Casimir inequalities for a spin-½ Heisenberg strip with two sites, one triangle and two pentagons per cell

Each cell n ∈ ℤ has spins aₙ and bₙ of length ½ (ħ = 1), and

H = Σₙ [aₙ·bₙ + aₙ·bₙ₊₁ + aₙ·aₙ₊₂ + bₙ·aₙ₊₂].

Bound the ground-state energy per cell, e, in exact rationals by adding angular momenta.

Bounds and percentage ranges are rounded outwards (lower ends down, upper ends up), but a fraction's decimal after ≈ is rounded to the nearest. The gap and percentages come from the printed bounds.

Averaged over n, let x = ⟨aₙ·bₙ⟩, y = ⟨aₙ·bₙ₊₁⟩, z = ⟨aₙ·aₙ₊₂⟩ and u = ⟨bₙ·aₙ₊₂⟩, so that e = x + y + z + u. A block here is two groups of spins, with one coupling inside each and one between them. The pairs in a group of total length A add up to [A(A + 1) − Σs(s + 1)]/2, and groups of lengths A ≥ B have a scalar product in [−B(A + 1), AB]. A block's lowest level is a linear inequality on the means, and a linear program combines these.

Single bonds give x ≥ −3/4, y ≥ −3/4, z ≥ −3/4 and u ≥ −3/4, so e ≥ −3/4 − 3/4 − 3/4 − 3/4 = −3.

Blocks of three spins:
- (a₁ + b₁ + a₃)² ≥ 3/4 (spin ½ or more) puts its three pairs' sum at or above (3/4 − 3×3/4)/2, so x + z + u ≥ −3/4 (the last optimum had −9/4).
Then e = (x + z + u) + y ≥ −3/4 − 3/4 = −3/2 = −1.5. An optimal point is x = −1/4, y = −3/4, z = −1/4, u = −1/4. Such blocks of four, five or six gain nothing in x, y, z and u alone.

Bring in the uncoupled p = ⟨bₙ·aₙ₊₁⟩ and q = ⟨bₙ·bₙ₊₁⟩, which must cancel in the end:
- With b₁ + b₂ + a₃ of length ½ or 3/2, 3 a₁·(b₁ + b₂ + a₃) + b₁·b₂ + b₁·a₃ + b₂·a₃ is at least −9/4 − 3/4 = −3 or −15/4 + 3/4 = −3, so 3x + 3y + 3z + u + p + q ≥ −3.
- b₂·(a₁ + a₄) ≥ −½×(1 + 1), so y + u ≥ −1.
- With b₁ + a₃ of length 0 or 1, −2 b₂·(b₁ + a₃) + b₁·a₃ is at least 0 − 3/4 = −3/4 or −1 + 1/4 = −3/4, so u − 2p − 2q ≥ −3/4.
Then e = (2/9)(3x + 3y + 3z + u + p + q) + (1/3)(x + z + u) + (1/3)(y + u) + (1/9)(u − 2p − 2q) ≥ −2/3 − 1/4 − 1/3 − 1/12 = −4/3 ≈ −1.3333. An optimal point is x = −1/12, y = −7/12, z = −1/4, u = −5/12, p = 1/12, q = 1/12.

Bring in the uncoupled r = ⟨bₙ·bₙ₊₂⟩ and t = ⟨aₙ·bₙ₊₃⟩, which must cancel in the end:
- With a₁ + a₃ of length 0 or 1, 2 (a₁ + a₃)·(b₁ + b₂ + b₄) + 5 a₁·a₃ is at least 0 − 15/4 = −15/4 or −5 + 5/4 = −15/4, so 2x + 4y + 5z + 2u + 2p + 2t ≥ −15/4.
- With a₃ + b₃ of length 0 or 1, 2 (a₃ + b₃)·(b₁ + b₄ + a₅) + 5 a₃·b₃ is at least 0 − 15/4 = −15/4 or −5 + 5/4 = −15/4, so 5x + 2y + 2z + 4u + 2q + 2r ≥ −15/4.
- With a₁ + b₂ of length 0 or 1, −2 b₄·(a₁ + b₂) + a₁·b₂ is at least 0 − 3/4 = −3/4 or −1 + 1/4 = −3/4, so y − 2r − 2t ≥ −3/4.
Then e = (1/7)(2x + 4y + 5z + 2u + 2p + 2t) + (1/7)(5x + 2y + 2z + 4u + 2q + 2r) + (1/7)(y − 2r − 2t) + (1/7)(u − 2p − 2q) ≥ −15/28 − 15/28 − 3/28 − 3/28 = −9/7 ≈ −1.2857. An optimal point is x = −1/14, y = −19/28, z = −3/14, u = −9/28, p = 9/56, q = 3/56, r = −3/14, t = 1/4.

All two-group blocks of up to six among nine consecutive spins (ordered a₁, b₁, a₂, …), with 16 unknowns, give e ≥ −1.1784 from 16 inequalities, a separate certificate that is not printed. The uncoupled p, q, r and t were picked with hindsight, by trying subsets of the means in this program's certificate.

From above, take products of blocks in which two groups at full length are coupled to their least total spin. The projection theorem gives the moments, and a bond between blocks has their product. Periods of 1, 2, 3 and 4 cells were searched.
- Single spins, repeated every cell: point a₁ up and b₁ down. Then x = −1/4, y = −1/4, z = 1/4 and u = −1/4, so e ≤ −1/2 = −0.5.
- Pairs, repeated every cell: couple a₁ with b₁ to a singlet, so that ⟨a₁·b₁⟩ = −3/4. Then x = −3/4, y = 0, z = 0 and u = 0, so e ≤ −3/4 = −0.75.
- Up to four spins: nothing lower was found.

Numerically, locally translation-invariant density matrices on 10 spins certify e ≥ −1.036 (0.3 s for the best cluster tried), and a matrix-product state of bond dimension 32 certifies e ≤ −0.963 (0.7 s). The gap between the rational bounds −1.1784 (from all two-group blocks) and −3/4 is 0.428, about 44% of |e| ≈ 0.963. By the numerical bounds, the rational lower bound's own error is 33 to 51% of that gap.

The matrix-product state has x = −0.296, y = −0.443, z = 0.050, u = −0.274, p = −0.083, q = 0.117, r = 0.076 and t = −0.049 (uncertified). Its excess over −9/7 is the sum of each inequality's slack times its multiplier:

inequality | slack | multiplier | product
2x + 4y + 5z + 2u + 2p + 2t ≥ −15/4 | 0.824 | 1/7 | 0.118
5x + 2y + 2z + 4u + 2q + 2r ≥ −15/4 | 0.774 | 1/7 | 0.111
y − 2r − 2t ≥ −3/4 | 0.253 | 1/7 | 0.036
u − 2p − 2q ≥ −3/4 | 0.408 | 1/7 | 0.058

These products, from the rounded means, add up to 0.323.

With coupling J on the u bonds, e = x + y + z + Ju. Keep to coupled pairs. Other blocks then matter too:
- a₁·(b₁ + b₂) ≥ −½×(1 + 1), so x + y ≥ −1.
- a₁·(b₂ + a₃) ≥ −½×(1 + 1), so y + z ≥ −1.
- a₁·(b₁ + b₂ + a₃) ≥ −½×(3/2 + 1), so x + y + z ≥ −5/4.

J | optimal x, y, z, u | e ≥
0 to 2 | −1/4, −3/4, −1/4, −1/4 | −5/4 − (1/4)J
2 to 4 | 1/4, −1/4, −1/4, −3/4 | −1/4 − (3/4)J